A particle in a wavy disc with the harmonics 1 and 6

A hard wall follows (ρ cos t, ρ sin t), with ρ = 1 + 0.15 cos t + 0.05 cos 6t. Bound the lowest eigenvalue λ of the continuum −∇² inside.

Bounds, including those on the sums u and v, are rounded outwards (lower ones down, upper ones up). Percentages come from the printed bounds.

The area is 1.0125π, so Faber–Krahn gives λ ≥ 5.711. In polar coordinates, these two sums solve −∇²ψ = k²ψ exactly, for k = 2.35 and 2.46:

u = J₀(2.35r) + 0.33 J₁(2.35r) cos θ + 0.03 J₂(2.35r) cos 2θ + 0.02 J₃(2.35r) cos 3θ + 0.05 J₄(2.35r) cos 4θ − 0.27 J₅(2.35r) cos 5θ + 16 J₆(2.35r) cos 6θ
v = J₀(2.46r) + 0.4 J₁(2.46r) cos θ + 0.01 J₂(2.46r) cos 2θ + 0.04 J₃(2.46r) cos 3θ − 0.11 J₄(2.46r) cos 4θ − 0.85 J₅(2.46r) cos 5θ + 12 J₆(2.46r) cos 6θ

Along the part of the wall that symmetry doesn't repeat, with each term rounded to four decimals and left out if that gives zero:

t | r | u on the wall | v on the wall
0° | 1.200 | −0.1932 + 0.1330 + 0.0144 + 0.0055 + 0.0055 − 0.0089 + 0.1308 = 0.0871 | −0.2434 + 0.1427 + 0.0049 + 0.0120 − 0.0138 − 0.0342 + 0.1254 = −0.0064
15° | 1.145 | −0.1382 + 0.1417 + 0.0122 + 0.0036 + 0.0023 − 0.0019 = 0.0197 | −0.1917 + 0.1562 + 0.0041 + 0.0078 − 0.0060 − 0.0072 = −0.0368
30° | 1.080 | −0.0670 + 0.1393 + 0.0068 − 0.0019 + 0.0049 − 0.0734 = 0.0087 | −0.1230 + 0.1575 + 0.0023 + 0.0050 + 0.0188 − 0.0708 = −0.0102
45° | 1.106 | −0.0965 + 0.1099 − 0.0033 − 0.0042 + 0.0044 = 0.0103 | −0.1516 + 0.1231 − 0.0073 + 0.0107 + 0.0170 = −0.0081
60° | 1.125 | −0.1171 + 0.0756 − 0.0070 − 0.0049 − 0.0022 − 0.0034 + 0.0920 = 0.0330 | −0.1715 + 0.0841 − 0.0024 − 0.0107 + 0.0057 − 0.0130 + 0.0886 = −0.0192
75° | 1.039 | −0.0188 + 0.0437 − 0.0114 − 0.0029 + 0.0017 − 0.0046 = 0.0077 | −0.0756 + 0.0500 − 0.0039 − 0.0064 − 0.0044 − 0.0177 = −0.0580
90° | 0.950 | 0.0924 − 0.0120 + 0.0025 − 0.0359 = 0.0470 | 0.0357 − 0.0042 − 0.0065 − 0.0348 = −0.0098
105° | 0.961 | 0.0779 − 0.0467 − 0.0106 + 0.0024 + 0.0013 + 0.0032 = 0.0275 | 0.0211 − 0.0546 − 0.0037 + 0.0054 − 0.0034 + 0.0125 = −0.0227
120° | 0.975 | 0.0603 − 0.0893 − 0.0062 + 0.0036 − 0.0014 + 0.0018 + 0.0416 = 0.0104 | 0.0033 − 0.1041 − 0.0022 + 0.0079 + 0.0035 + 0.0069 + 0.0403 = −0.0444
135° | 0.894 | 0.1662 − 0.1326 + 0.0021 − 0.0020 − 0.0017 = 0.0320 | 0.1109 − 0.1573 + 0.0046 + 0.0052 − 0.0066 = −0.0432
150° | 0.820 | 0.2660 − 0.1659 + 0.0050 − 0.0007 − 0.0014 − 0.0156 = 0.0874 | 0.2138 − 0.1994 + 0.0018 + 0.0019 − 0.0054 − 0.0152 = −0.0025
165° | 0.855 | 0.2184 − 0.1836 + 0.0092 − 0.0018 + 0.0009 + 0.0005 = 0.0436 | 0.1646 − 0.2194 + 0.0033 − 0.0041 − 0.0022 + 0.0020 = −0.0558
180° | 0.900 | 0.1581 − 0.1870 + 0.0113 − 0.0030 + 0.0021 + 0.0025 + 0.0264 = 0.0104 | 0.1026 − 0.2216 + 0.0040 − 0.0066 − 0.0054 + 0.0096 + 0.0257 = −0.0917

A fine grid with a bound on the second derivative proves u ≥ 0.0062 and v ≤ −0.0023 on the whole wall. As v(0) = 1, a nodal domain of v lies inside, so λ ≤ 2.46² = 6.0516. If u were negative somewhere inside, that nodal domain would have the level 2.35², and so by Faber–Krahn an area of at least 1.047π. The area 1.0125π is too small. So u is positive, and by Barta λ ≥ 2.35² = 5.5225, which falls short of the first bound. Linear programs for the coefficients, which must leave a margin for the gaps in the grid, give:

highest order | lower | upper | gap/upper | time
0 | 4.01 | 8.63 | 54% | 0.2 s
1 | 5.14 | 6.41 | 20% | 0.4 s
2 | 5.18 | 6.33 | 18% | 0.3 s
4 | 5.19 | 6.33 | 18% | 0.5 s
7 | 5.70 | 5.91 | 3.6% | 0.7 s
11 | 5.75 | 5.86 | 1.9% | 1.1 s
17 | 5.787 | 5.820 | 0.57% | 1.4 s

The best lower bound, 5.787, beats Faber–Krahn by 1.3%.